4 to 28 fermions held together by springs and Coulomb repulsion in two dimensions

N identical fermions move in the two-dimensional continuum at zero total momentum, with H = Σpᵢ²/2m + Σv(rᵢⱼ) over all pairs and v(r) = r² + 0.5/r. Units are ħ = m = 1. They have two spin states. Bound the bottom E of the spectrum when these hold 3 + 1, 6 + 3 or 21 + 7 particles.

Bounds are rounded outwards (lower ones down, upper ones up), with each boson energy in the summary rounded up. Gaps come from the printed numbers.

Pairs. At zero total momentum H is the sum over pairs of ap² + v with a = 2/N (Hall–Post), so an even pair is above that operator's lowest even level, and an odd pair above its lowest odd one. Even pairs outnumber odd ones by at most Σ(column − row) over the Young diagram whose columns are the spin populations.
Stars. H is also half the sum, over each choice of a central particle, of the others moving independently around it in ap² + v with a = 1/(N − 1) (Lévy-Leblond). They must fill its levels by Pauli's rule. Let Fₙ be the sum of the lowest n states; labels such as 1p count the levels within a partial wave. A spin state with n particles then contributes [(N − n)Fₙ + nFₙ₋₁]/2.
Upper bounds come from determinants of oscillator orbitals, the lowest being exp(−r²/2s), filled in the order x, y, xx, xy, …. With Q quanta, their internal kinetic energy is (Q + (N − 1))/2s, and their potential energy is a sum of Talmi integrals Iₖ, the means of v in the densities r²ᵏ exp(−r²/2s). As v is convex in r², any tangent α + λr² lies below it, and that solvable problem bounds E from the same side (envelope theory).

N = 3 + 1. At a = 1/2 the even and odd levels are at least 2.325 and 3.339. The diagram gives −2, so at least 4 of the 6 pairs are odd, and E ≥ 2 × 2.325 + 4 × 3.339 ≥ 18.00. At a = 1/3 the lowest states are at or above 2.120 (1s) and 2.869 (1p ×2), so E ≥ 0.5 F₃ + 1.5 F₂ + 1.5 F₁ = 0.5 × 7.858 + 1.5 × 4.989 + 1.5 × 2.120 ≥ 14.59. The determinant has Q = 2 and ⟨H⟩ = 2.5/s + 2I₀ + 4I₁. At s = 0.406, I₀, I₁, … ≈ 1.795, 2.116, so ⟨H⟩ ≈ 6.158 + 12.054 and E ≤ 18.22. The tangent at r = 1.14 has α ≈ 0.6579 and λ ≈ 0.8313, so E ≥ 6α + 5√(8λ) ≥ 16.84.

N = 6 + 3. At a = 2/9 the even and odd levels are at least 1.955 and 2.497. The diagram gives −15, so on average at least 25.5 of the 36 pairs are odd, and E ≥ 10.5 × 1.955 + 25.5 × 2.497 ≥ 84.20. At a = 1/8 the lowest states are at or above 1.774 (1s), 2.102 (1p ×2), 2.659 (1d ×2) and 3.060 (2s), so E ≥ 1.5 F₆ + 3 F₅ + 3 F₃ + 1.5 F₂ = 1.5 × 14.356 + 3 × 11.296 + 3 × 5.978 + 1.5 × 3.876 ≥ 79.17. The determinant has Q = 10 and ⟨H⟩ = 9/s + 8I₀ + 23I₁ − 7I₂ + 12I₃. At s = 0.277, I₀, I₁, … ≈ 1.7447, 1.7033, 2.1085, 2.5881, so ⟨H⟩ ≈ 32.491 + 69.431 and E ≤ 101.93. The tangent at r = 1.09 has α ≈ 0.6881 and λ ≈ 0.8070, so E ≥ 36α + 18√(18λ) ≥ 93.37.

N = 21 + 7. At a = 1/14 the even and odd levels are at least 1.638 and 1.832. The diagram gives −224, so at least 301 of the 378 pairs are odd, and E ≥ 77 × 1.638 + 301 × 1.832 ≥ 677.5. At a = 1/27 the lowest states are at or above 1.517 (1s), 1.618 (1p ×2), 1.848 (1d ×2), 2.137 (1f ×2), 2.206 (2s), 2.326 (2p ×2), 2.456 (1g ×2), 2.575 (2d ×2), 2.792 (1h ×2), 2.876 (2f ×2), 2.912 (3s) and 3.048 (3p ×2), so E ≥ 3.5 F₂₁ + 10.5 F₂₀ + 10.5 F₇ + 3.5 F₆ = 3.5 × 49.987 + 10.5 × 46.939 + 10.5 × 12.723 + 3.5 × 10.586 ≥ 838.4. The determinant has Q = 81 and ⟨H⟩ = 54/s + ⟨V⟩. At s = 0.157, ⟨H⟩ ≈ 343.95 + 735.58 and E ≤ 1079.6. The tangent at r = 1.09 has α ≈ 0.6881 and λ ≈ 0.8070, so E ≥ 378α + 108√(56λ) ≥ 986.1.

Summary. The first bound puts every pair in the even level. The gap is between the best lower bound and the upper one, relative to the trial state's kinetic energy.
N | no Pauli rule | parity | stars | envelope | upper bound | gap
3 + 1 | 13.95 | 18.00 | 14.59 | 16.84 | 18.22 | 3.6% (parity)
6 + 3 | 70.38 | 84.20 | 79.17 | 93.37 | 101.93 | 26% (envelope)
21 + 7 | 619.1 | 677.5 | 838.4 | 986.1 | 1079.6 | 27% (envelope)
Subtracting the energy of a Gaussian state of as many bosons proves that antisymmetry costs at least 18.00 − 14.32 = 3.68 for N = 4, 93.37 − 74.47 = 18.90 for N = 9 and 986.1 − 702.8 = 283.3 for N = 28.